The anatomy of a DQG certificate for triplet CoF, (8e, 6o)

The bond length is set to 1.71 Å. H is the Coulomb Hamiltonian of 8 electrons in the 6 natural orbitals of a ³B₂ CASSCF/cc-pVDZ solution, with 14 inner orbitals (8 a₁, 3 b₁, 3 b₂) kept full. This finite model is defined by its integrals in double precision, and its lower bounds say nothing about the continuum.

Orbitals (C2v labels; main atomic weights):
1 (b₁), 2 (b₂): Co 3dπ
3 (a₂), 4 (a₁): Co 3dδ
5 (a₁): σ on Co; Co 3d 50%, Co 4s 45%
6 (a₁): σ on Co; Co 3d 44%, Co 4s 40%, non-valence 10%

The determinant Φ with occupations |212120⟩ and unpaired spins up lies at −1480.7482 hartree. E is H's lowest triplet eigenvalue, in millihartree (mEh) from there, and −E will be called the correlation energy. Which spin and symmetry blocks of the D, Q and G conditions carry the lower bound, and which squares hold its slack?

Energy bounds are rounded outwards (lower ones down, upper ones up). The gaps and percentages that follow come from the printed numbers, except the channels' shares in Φ and Ψ, which are rounded to add up to 100%.

⟨H⟩ is linear in the one- and two-electron density matrices (the moments), so its minimum under conditions that every state obeys is a lower bound, here certified in interval arithmetic. The minimizing moments are called the optimum. With annihilators a, occupations n = a†a and their total N, ⟨B†B⟩ ≥ 0 for any linear combination B of monomials aa (D), a†a† (Q) or a†a (G). For aaa (T1) or a†aa (T2), the three-electron terms cancel in ⟨B†B + BB†⟩ ≥ 0. T2′ is ⟨B†B + CC†⟩ ≥ 0, where C is of type a†aa and B adds single annihilators to it. The moments are averaged over the triplet (Φ's and Ψ's below, too), and obey the sum rules ⟨S²⟩ = 2 and ⟨X(N − 8)⟩ = 0 for X = 1 or a†a. So the 8 electrons form 9 singlet and 19 triplet pairs, and the 4 holes 2 and 4. The singlet operators are P(p,q) = (a_p↑a_q↓ + a_q↑a_p↓)/√2, P(p,p) = a_p↑a_p↓ and C(p,q) = (a†_p↑a_q↑ + a†_p↓a_q↓)/√2, and the triplets are represented by R(p,q) = a_p↑a_q↑ and M(p,q) = a†_p↑a_q↓. Each condition thus splits into a singlet and a triplet channel, which are matrices with a row for each operator.

Full CI (28 ³B₂ functions) gives a state Ψ with the leading weights |212120⟩ 0.260, |121220⟩ 0.260, |212111⟩ 0.131, |121211⟩ 0.131, |212102⟩ 0.109, |121202⟩ 0.109 and occupations 1.500, 1.500, 1.500, 1.500, 1.303, 0.698. With such a weight, Φ may lie well above the Hartree–Fock determinant, which would make relative gaps look smaller. Another triplet has practically the same energy, so an optimum may resemble a mixture of states more than Ψ. Ψ proves E ≤ −130.33 and is numerically exact, so a lower bound's gap to that is its own slack. DQG gives E ≥ −154.0 in 0.07 s, a gap of 23.67 mEh, or 18% of the correlation energy.

The multipliers found write H − L = Σ w B†B, with L the bound and w ≥ 0 in mEh, up to the sum rules and the spin average. So in Φ the squares add up to −L = 154 mEh. These are the largest, with the leading terms of each normalized B (all such details are uncertified).
block | terms of B that annihilate Φ | its other terms | w | ⟨B†B⟩ in Φ | product
G singlet A₁ | 0.66 C(5,6) + 0.40 C(6,6) | 0.44 C(6,5) + 0.38 C(5,5) − 0.13 C(3,3) − 0.13 C(4,4) − 0.12 C(2,2) + … | 151 | 0.19 | 28.7
D singlet A₁ | 0.68 P(5,6) + 0.62 P(6,6) + … | 0.40 P(5,5) + … | 184 | 0.16 | 29.4
Q singlet A₁ | 0.55 P†(5,5) + 0.36 P†(1,1) + 0.36 P†(2,2) + … | 0.41 P†(6,6) | 145 | 0.17 | 24.7
G singlet A₁ | 0.54 C(4,6) − 0.27 C(5,4) | −0.51 C(4,5) + 0.41 C(2,2) − 0.41 C(1,1) + 0.18 C(6,4) | 79.6 | 0.23 | 18.3
That is 66% of the sum.

In Ψ they add up to the gap, and the bound would be exact if every B annihilated Ψ. These are the largest there.
block | terms of B that annihilate Φ | its other terms | w | ⟨B†B⟩ in Ψ | product
G singlet A₁ | 0.54 C(4,6) − 0.27 C(5,4) | −0.51 C(4,5) + 0.41 C(2,2) − 0.41 C(1,1) + 0.18 C(6,4) | 79.6 | 0.11 | 8.76
G singlet A₂ | 0.54 C(3,6) − 0.51 C(3,5) − 0.41 C(1,2) + … | −0.41 C(2,1) + 0.18 C(6,3) | 79.6 | 0.11 | 8.76
G triplet A₁ | 0.63 M(5,5) + 0.62 M(5,6) − 0.26 M(6,6) + … | −0.37 M(6,5) + 0.10 M(4,4) + … | 23.8 | 0.081 | 1.93
G singlet B₂ | 0.47 C(3,1) − 0.47 C(4,2) + 0.43 C(1,3) + … | −0.19 C(2,5) + 0.13 C(6,2) | 84.0 | 0.016 | 1.34
That is 88% of the sum.

Each channel's share of those two sums, over all its squares before rounding, and the bound without it:
channel | rows | in Φ | in Ψ | E ≥ without it | factor on the gap
D singlet | 21 | 19% | < 1% | −154.8 | ×1.03
D triplet | 15 | < 1% | < 1% | −154.0 | ×1.00
Q singlet | 21 | 25% | 2% | −215.3 | ×3.59
Q triplet | 15 | < 1% | < 1% | −154.0 | ×1.00
G singlet | 36 | 54% | 89% | −186.9 | ×2.39
G triplet | 36 | 2% | 9% | −154.3 | ×1.01

Without the Q singlet, the optimum violates Q, for example on orbital 3 [Co 3dδ]. For B = a†₃↑a†₃↓, B†B = (1−n₃↑)(1−n₃↓) = 1 − n₃↑ − n₃↓ + n₃↑n₃↓ has the rounded mean 0.000 in Ψ, but −0.118 in that optimum.

Without the G singlet, the optimum violates G, for example on orbitals 1, 2 [Co 3dπ]. Take B₁ = a†₁↑a₂↑ and B₂ = a†₁↓a₂↓.
rounded mean of | Ψ | optimum
B₁†B₁ = (1−n₁↑)n₂↑ = n₂↑ − n₁↑n₂↑ | 0.250 | −0.007
B₂†B₂ = (1−n₁↓)n₂↓ = n₂↓ − n₁↓n₂↓ | 0.250 | −0.007
B₁†B₂ = a†₂↑a₁↑a†₁↓a₂↓ = −a†₁↓a†₂↑a₂↓a₁↑ | 0.000 | −0.163
The last column's −0.007 for B₁ is already impossible, and the cross term makes it worse. For B = B₁ + B₂, ⟨B†B⟩ = −0.007 − 0.007 − 2×0.163 = −0.340, against 0.500 in Ψ.

Dropping a single symmetry block of G gives these lower bounds, and factors on the gap.
symmetry | rows | singlet | triplet
A₁ | 12 | −183.5 (×2.25) | −154.3 (×1.01)
A₂ | 8 | −166.5 (×1.53) | −154.0 (×1.00)
B₁ | 8 | −163.3 (×1.39) | −154.0 (×1.00)
B₂ | 8 | −163.3 (×1.39) | −154.0 (×1.00)

Adding three-index channels to DQG, one at a time:
added | rows | E ≥ | gap closed | seconds
T1 doublet | 70 | −153.9 | 0.4% | 0.1
T1 quartet | 20 | −154.0 | 0% | 0.09
T2′ doublet | 222 | −134.15 | 84% | 0.3
T2′ quartet | 90 | −152.9 | 4.6% | 0.1
all four | 402 | −134.15 | 84% | 0.4